An electron in a nanocrystal of cubic symmetry with 44 facets

In nm, the crystal is cut out by x + y ≤ 3, x + y + z ≤ 4 and 2x + y ≤ 5, with their images under every permutation and sign change of x, y and z. Bound the lowest eigenvalue λ of the continuum −∇² with hard walls, and the confinement energy 38.1λ/m meV for an effective mass of m = 0.25 electron masses.

Bounds are rounded outwards (lower ones down, upper ones up). Gaps, percentages and energies in meV come from the printed bounds.

facet | copies | corners | area | distance from (0, 0, 0) | copies×area/distance
x + y = 3 | 12 | (2, 1, −1), (1, 2, −1), (1, 2, 1), (2, 1, 1) | 2√2 | 3√2/2 | 16
x + y + z = 4 | 8 | (2, 1, 1), (1, 2, 1), (1, 1, 2) | √3/2 | 4√3/3 | 3
2x + y = 5 | 24 | (2, 1, −1), (2, 1, 1), (5/2, 0, 0) | √5/2 | √5 | 12

The volume is 24 + 16/3 + 20 = 148/3, and a ball of that volume has a lower level (Faber–Krahn), so λ ≥ 1.906. A trial state that is constant on scaled copies of the surface gives λ ≤ π²Σ(area/distance)/(3×volume) ≈ π²×31.000/(3×49.333), at most 2.068.

The section at height z or −z has the area S = 16 − 2z² for 0 ≤ z ≤ 1, 28 − 16z + 2z² for 1 ≤ z ≤ 2 and 100 − 80z + 16z² for 2 ≤ z ≤ 5/2. By Faber–Krahn in the plane it costs at least V = (2.4048255…)²π/S, so the lowest level of −f″ + Vf is a lower bound. With each slab's least V, integrate −f″ + Vf = 1.75f downwards from f(5/2) = 0:

down to z | largest S | V ≥ | −f′/f
2.4 | 0.1600 | 113 | 13.5
2.3 | 0.6400 | 28.3 | 7.10
2.2 | 1.440 | 12.6 | 4.84
2.1 | 2.560 | 7.09 | 3.63
2 | 4.000 | 4.54 | 2.88
1.9 | 4.820 | 3.76 | 2.39
1.8 | 5.680 | 3.19 | 2.05
1.7 | 6.580 | 2.76 | 1.78
1.6 | 7.520 | 2.41 | 1.57
1.5 | 8.500 | 2.13 | 1.39
1.4 | 9.520 | 1.90 | 1.23
1.3 | 10.58 | 1.71 | 1.09
1.2 | 11.68 | 1.55 | 0.969
1.1 | 12.82 | 1.41 | 0.852
1 | 14.00 | 1.29 | 0.743
0.9 | 14.38 | 1.26 | 0.645
0.8 | 14.72 | 1.23 | 0.557
0.7 | 15.02 | 1.20 | 0.476
0.6 | 15.28 | 1.18 | 0.400
0.5 | 15.50 | 1.17 | 0.328
0.4 | 15.68 | 1.15 | 0.260
0.3 | 15.82 | 1.14 | 0.193
0.2 | 15.92 | 1.14 | 0.130
0.1 | 15.98 | 1.13 | 0.067
0 | 16.00 | 1.13 | 0.0047

With no node and f still growing at the middle, λ ≥ 1.75. Among states even under x → −x, y → −y and z → −z, Liu's Crouzeix–Raviart bound (8008 faces) puts the first two levels above 1.85 and 5.54. Given the second, Lehmann–Goerisch turns each Ritz upper bound into a lower one, here with polynomials on 76 tetrahedra:

degree | functions | lower | upper | gap/upper | time
2 | 112 | 1.929 | 1.966 | 1.9% | 30 ms
3 | 364 | 1.9412 | 1.9435 | 0.12% | 60 ms
4 | 848 | 1.94190 | 1.94256 | 0.034% | 0.1 s
6 | 2816 | 1.94216 | 1.94229 | 0.0067% | 0.7 s

With 1.94216 ≤ λ ≤ 1.94229, the energy is 295.985 to 296.005 meV, of which Faber–Krahn proves 98% and the slices 90%. The lowest level that is odd under x → −x lies in [3.9657, 3.9677], by the same method, so it is 308.36 to 308.70 meV higher.